Freezing one spin at a time: a lower bound for a seven-site cluster with 14 bonds in the Hubbard model

The seven sites have one orbital each, and the 14 bonds are 1–2–…–7, 1–4, 1–7, 2–5, 2–6, 3–7, 4–6, 4–7 and 5–7. The Hamiltonian is H = −Σ tᵢⱼhᵢⱼ + U Σ nᵢ↑nᵢ↓, where hᵢⱼ = Σσ (c†ᵢσ cⱼσ + h.c.) hops along a bond. The hopping tᵢⱼ is −0.5 on 2–5 and 2–6, and −1 on the other bonds, with U = 2.

We bound E₀, the lowest energy of this finite lattice model with four electrons, from below using only 7×7 matrices.

Bounds are rounded outwards (lower ones down, upper ones up), unless marked “about”. Gaps and percentages come from the printed numbers.

The one-electron levels are −2.695, −1 (twice), 0 (twice), 0.812 and 3.883, so four free electrons leave an open shell, with two in the two orbitals at −1. Minimizing the one-body part and the interaction separately gives about −7.390. From above, the best determinant found, with Sᶻ = 1, gives −6.705 and a Lanczos vector of spin 1 over 441 determinants gives E₀ ≤ −6.817, a correlation energy of 0.112.

Every multiplet has a state with two electrons of each spin. Write H = H↑ + H↓, where H↑ has the up spins' one-body terms and half of the interaction. The down electrons don't move in H↑ (a Falicov–Kimball model), so its minimum is found by freezing them on two sites, raising those by 1, and filling the lowest two levels. H↓ has the same minimum. There are 21 patterns, in 9 symmetry classes, and all were bounded in interval arithmetic in <0.01 s. A bond is cut if just one of its ends holds a frozen electron.

frozen on | equivalent patterns | bonds cut | moving electrons there | energy ≥
{5, 6} | 1 | 6 | 0.09 | −3.5823
{2, 5} | 2 | 6 | 0.15 | −3.5011
{1, 5} | 4 | 7 | 0.16 | −3.4881
{4, 7} | 1 | 8 | 0.21 | −3.4471
{2, 4} | 2 | 9 | 0.20 | −3.4363
{1, 4} | 4 | 6 | 0.19 | −3.4362
{1, 2} | 2 | 5 | not unique | −3.3974
{1, 3} | 1 | 6 | not unique | −3.3626
{4, 5} | 4 | 7 | 0.34 | −3.1702

With {5, 6} frozen, the filled levels are −2.582 and −1, and the next is 0.000. Before rounding, the filled levels add up to the table's first energy, so E₀ ≥ 2×(−3.5823) = −7.1646. That closes 39% of the distance from −7.390 to the upper bound and leaves 310% of the correlation energy.

Nothing yet makes the frozen and the moving electrons share one density, as the two spins do at Sᶻ = 0 in any multiplet. Adding Σ wᵢ(nᵢ↑ − nᵢ↓) to H↑ and subtracting it from H↓ leaves H unchanged, and keeps the halves mirror images. A moving electron now pays wᵢ and a frozen one −wᵢ. The table gives mean densities per spin and site for the pattern above, each rounded on its own, and tuned values of w, with w₁ = 0.

equivalent sites | frozen | moving | trial state | w
1, 3 | 0 | 0.21 | 0.20 | 0
2 | 0 | 0.19 | 0.20 | 0
4, 7 | 0 | 0.64 | 0.38 | −0.01
5, 6 | 1 | 0.05 | 0.31 | −0.05

lowest patterns now | bonds cut | filled levels' sum ≥ | Σw over the pattern | energy ≥
{5, 6} | 6 | −3.5998 | −0.1 | −3.4998
{2, 4} | 9 | −3.4970 | −0.01 | −3.4870
{1, 4} | 6 | −3.4968 | −0.01 | −3.4868
{4, 7} | 8 | −3.5059 | −0.02 | −3.4859
{2, 5} | 6 | −3.5213 | −0.05 | −3.4713
{1, 2} | 5 | −3.4598 | 0 | −3.4598

So E₀ ≥ 2×(−3.4998) = −6.9996, and the gap shrinks by 47%, to 163% of the correlation energy. For other U and electron numbers N the same steps give:

U | N | a lowest pattern at w = 0 | bonds cut | E₀ ≥ | with tuned w | E₀ ≤ (determinant)
−4 | 4 | {4, 7} | 8 | −12.979 | −12.305 | −11.770
0.5 | 4 | {5, 6} | 6 | −7.325 | −7.276 | −7.206
4 | 4 | {5, 6} | 6 | −7.015 | −6.742 | −6.172
8 | 4 | {5, 6} | 6 | −6.831 | −6.472 | −5.557
16 | 4 | {5, 6} | 6 | −6.658 | −6.259 | −5.113
2 | 2 | {5} | 4 | −5.292 | −5.155 | −5.073
2 | 6 | {1, 2, 3} | 6 | −8.421 | −7.032 | −6.328
2 | 8 | {1, 3, 5, 6} | 12 | −6.106 | −5.795 | −5.194
2 | 10 | {1, 2, 4, 5, 6} | 6 | −2.620 | −2.573 | −2.232